Levels of the one-dimensional well e^(−x²) − e^(−9x²), from integrals of the potential

On the whole line, H = −d²/dx² − g v(x), with v = e^(−x²) − e^(−9x²). Write its levels as −κ², with κ₁ > κ₂ > …. Bound κ₁ for g = 0.4, 1.2, 2.8, 5, 10 and 25, using only integrals of v and its derivatives. Relative errors are in brackets.

Bounds are rounded outwards (lower ones down, upper ones up). Percentages come from the printed numbers.

The Faddeev–Zakharov trace identities say that Σκ = I₁ + m₀, Σκ³ = I₃ − 3m₂, Σκ⁵ = I₅ + 5m₄ and Σκ⁷ = I₇ − 7m₆. The I are the Korteweg–de Vries integrals below, and mₙ = −∫₀^∞ kⁿ ln|t(k)| dk/π, where t is the transmission amplitude. Since |t| ≤ 1, the mₙ are moments of a positive measure, and dropping them gives bounds that alternate in direction.

Here v′ = 2x(9e^(−8x²) − 1)e^(−x²) and v″ = (4x² − 2)e^(−x²) + (18 − 324x²)e^(−9x²). Over the whole line, and enclosed in interval arithmetic,
∫v = 2√π/3 ≈ 1.181636
∫v² = (10√2 − 3√10)√π/15 ≈ 0.5500873
∫v³ = (−513√11 + 297√19 + 418√3)√π/1881 ≈ 0.2988594
∫v⁴ = (70 − 70√3 − 30√7 + 63√5)√π/105 ≈ 0.1731297
∫v′² = (2√2 − 9√10/25)√π ≈ 2.995460
∫vv′² = −38√11 √π/121 − 4√3 √π/9 + 198√19 √π/361 ≈ 1.0269038
∫v″² = 3(14√2 − 0.648√10)√π ≈ 94.382285

I₁ = (1/4)∫gv ≈ 0.2954090g
I₃ = (3/16)∫g²v² ≈ 0.1031414g²
I₅ = (5/32)∫(g³v³ − g²v′²/2) ≈ 0.04669678g³ − 0.2340203g²
I₇ = (35/256)∫(g⁴v⁴ − 2g³vv′² + g²v″²/5) ≈ 0.02367008g⁴ − 0.2807940g³ + 2.580766g²

For g ≤ 2.8 there is exactly one level: I₁ > 0 requires one, a wall at x = 0 removes at most one, and a validated node count finds none on either side of it. So κ₁ lies above I₁ and I₅^(1/5) (if I₅ > 0), and below I₃^(1/3) and I₇^(1/7). Cauchy–Schwarz does better: m₂² ≤ m₀m₄ raises the lower bound, and m₄² ≤ m₂m₆ lowers the upper one. Errors are measured from the middle of the node count's interval.
- g = 0.4: the four integrals are about 0.118164, 0.0165026, −0.0344547 and 0.395558. So κ₁ is above 0.118 (40%), and below 0.255 (29%) and 0.876 (344%). Cauchy–Schwarz leaves 0.121 (39%) to 0.241 (22%), and node counting gives 0.1974 < κ₁ < 0.1975.
- g = 1.2: the four integrals are about 0.354491, 0.148524, −0.256297 and 3.28017. So κ₁ is above 0.354 (26%), and below 0.530 (11%) and 1.185 (149%). Cauchy–Schwarz leaves 0.373 (22%) to 0.503 (5.7%), and node counting gives 0.4758 < κ₁ < 0.4759.
- g = 2.8: the four integrals are about 0.827145, 0.808629, −0.809631 and 15.5241. So κ₁ is above 0.827 (4.2%), and below 0.932 (8.0%) and 1.480 (71%). Cauchy–Schwarz leaves 0.845 (2.1%) to 0.890 (3.1%), and node counting gives 0.8631 < κ₁ < 0.8632.

With any number of levels, κ₁³ ≤ I₃, κ₁⁷ ≤ I₇ and κ₁² ≥ I₅/I₃. If κ₁³ has to exceed I₃/2, then κ₁⁵ + (I₃ − κ₁³)^(5/3) ≥ I₅ is stronger.
- g = 5: the four integrals are about 1.47705, 2.57854, −0.0134100 and 44.2137. So κ₁ is below 1.38 (10%) and 1.72 (37%), with no lower bound as I₅ < 0. As I₁ exceeds the best upper bound, there are at least two levels. Node counting gives 1.252 < κ₁ < 1.253, and numerically κ ≈ 1.253 and 0.5292, whose cubes make up 82% of I₃.
- g = 10: the four integrals are about 2.95409, 10.3141, 23.2948 and 213.983. So κ₁ is below 2.18 (14%) and 2.16 (13%), and above 1.50 (21%). As I₁ exceeds the best upper bound, there are at least two levels. Node counting gives 1.907 < κ₁ < 1.908, and numerically κ ≈ 1.907 and 1.387, whose cubes make up 93% of I₃.
- g = 25: the four integrals are about 7.38523, 64.4634, 583.375 and 6471.70. So κ₁ is below 4.01 (23%) and 3.51 (8.0%), and above 3.00 (7.7%). As I₁ exceeds twice the best upper bound, there are at least three levels. Node counting gives 3.251 < κ₁ < 3.252, and numerically κ ≈ 3.252, 2.994, 1.143 and 0.3466, whose cubes make up 97% of I₃.